Exact dimer ground states of a spin-½ chain with two dimers per cell

Each cell n ∈ ℤ has spins aₙ, bₙ, cₙ and dₙ of length ½ (ħ = 1), in that order. With Tₙ = aₙ + bₙ and Uₙ = cₙ + dₙ,

H = D + λV, D = Σₙ [0.5 Tₙ² + 0.5 Uₙ²], V = Σₙ [dₙ·Tₙ₊₁ + 2 aₙ₊₁·Tₙ + bₙ₊₁·Uₙ].

Singlets on these dimers have energy 0. Bracket the range −λ₋ ≤ λ ≤ λ₊ in which no state is lower.

Bounds are rounded outwards (lower ones down, upper ones up). Percentages come from the printed bounds.

If C is a spin, or a sum of spins, outside a dimer of total spin T, and has length at most ℓ, then −r T²/2 ≤ C·T ≤ ℓ T²/2, with r = 1 for ℓ = ½ and ℓ + 1 otherwise, the triplet being the worst case. H ≥ 0 as long as each dimer's term in D pays for its terms in λV.

For λ > 0, the terms of V, grouped by dimer, obey (dₙ₋₁ + aₙ₊₁)·Tₙ + aₙ₊₁·Tₙ ≥ −(2 + 1) Tₙ²/2 and bₙ₊₁·Uₙ ≥ −Uₙ²/2, so λ₊ ≥ 1/3. H is also the sum of the translates of

(5/12) T₁² + (1/12) T₂² + 0.5 U₁² + λ[d₁·T₂ + 2 a₂·T₁ + b₂·U₁],

which on a₁…b₂ first turns negative at |λ| = 0.4315 for total spin 0, 0.4323 for 1 and 1.2953 for 2 (and no sooner for any other), so λ₊ ≥ 0.431.

Any state with ⟨λV⟩ < 0 wins once |λ| > ⟨D⟩/|⟨V⟩|. Trial states that gained little or nothing are left out. As a product state that repeats every cell, couple b₁ with a₂ to a singlet, so that ⟨b₁·a₂⟩ = −3/4; likewise c₁ with d₁. Per cell this has ⟨D⟩ = 3/4 and ⟨V⟩ = −3/2, so λ₊ ≤ 1/2. Matrix-product states of bond dimension χ give λ₊ ≤ 0.9674/2.0050 ≤ 0.4825 (χ = 4), 0.8517/1.8672 ≤ 0.4562 (χ = 8) and 0.8105/1.7829 ≤ 0.4546 (χ = 16). Sharing each term among its copies in a cluster, equally or optimally, gives these lower bounds on λ₊:

best cluster tried of each length | equal shares | optimized | short of 0.4546 by | time
a₁…b₂ | 0.373 | 0.431 | 5.2% | 0.03 s
c₁…a₃ | 0.3699 | 0.433 | 4.8% | 0.02 s
c₁…b₃ | 0.363 | 0.434 | 4.5% | 0.05 s
a₁…a₃ | 0.318 | 0.443 | 2.6% | 0.08 s
a₁…b₃ | 0.403 | 0.4447 | 2.2% | 0.2 s
d₁…b₄ | 0.341 | 0.4448 | 2.2% | 0.6 s
c₁…b₄ | 0.391 | 0.4451 | 2.1% | 4 s

So 0.4451 ≤ λ₊ ≤ 0.4546. The lower bound comes from the row c₁…b₄, and the upper from the state with χ = 16, by separate certificates that are not printed.

For λ < 0, the terms of −V, grouped by dimer, obey −(dₙ₋₁ + aₙ₊₁)·Tₙ − aₙ₊₁·Tₙ ≥ −(1 + 1/2) Tₙ²/2 and −bₙ₊₁·Uₙ ≥ −(1/2) Uₙ²/2, so λ₋ ≥ 2/3. H is also the sum of the translates of

0.4 T₁² + 0.1 T₂² + 0.5 U₁² + λ[d₁·T₂ + 2 a₂·T₁ + b₂·U₁],

which on a₁…b₂ first turns negative at |λ| = 1.3292 for total spin 0, 0.8109 for 1, 0.8231 for 2 and 1.0000 for 3, so λ₋ ≥ 0.81.

As a product state that repeats every cell, point a₁, b₁, c₁, d₁ up. Per cell this has ⟨D⟩ = 2 and ⟨V⟩ = 2, so λ₋ ≤ 1. The best state of a finite run, with singlets elsewhere, gives λ₋ ≤ 0.9742 on c₁…b₃ (total spin 1) and 0.8847 on c₁…b₄ (1). Matrix-product states give λ₋ ≤ 1.1869/1.4214 ≤ 0.8351 (χ = 4) and 1.1180/1.3513 ≤ 0.8274 (χ = 8). The shares printed above for a₁…b₂ are rounded, so its optimized bound below is higher. Clusters give these lower bounds on λ₋:

best cluster tried of each length | equal shares | optimized | short of 0.8274 by | time
a₁…b₂ | 0.618 | 0.812 | 1.9% | 0.02 s
a₁…c₂ | 0.618 | 0.812 | 1.9% | 0.02 s
c₁…b₃ | 0.579 | 0.813 | 1.7% | 0.04 s
a₁…a₃ | 0.609 | 0.817 | 1.3% | 0.06 s
a₁…b₃ | 0.685 | 0.8182 | 1.1% | 0.2 s
d₁…b₄ | 0.577 | 0.8182 | 1.1% | 0.6 s
c₁…b₄ | 0.653 | 0.8188 | 1.0% | 3 s

So 0.8188 ≤ λ₋ ≤ 0.8274. The lower bound comes from the row c₁…b₄, and the upper from the state with χ = 8, by separate certificates that are not printed.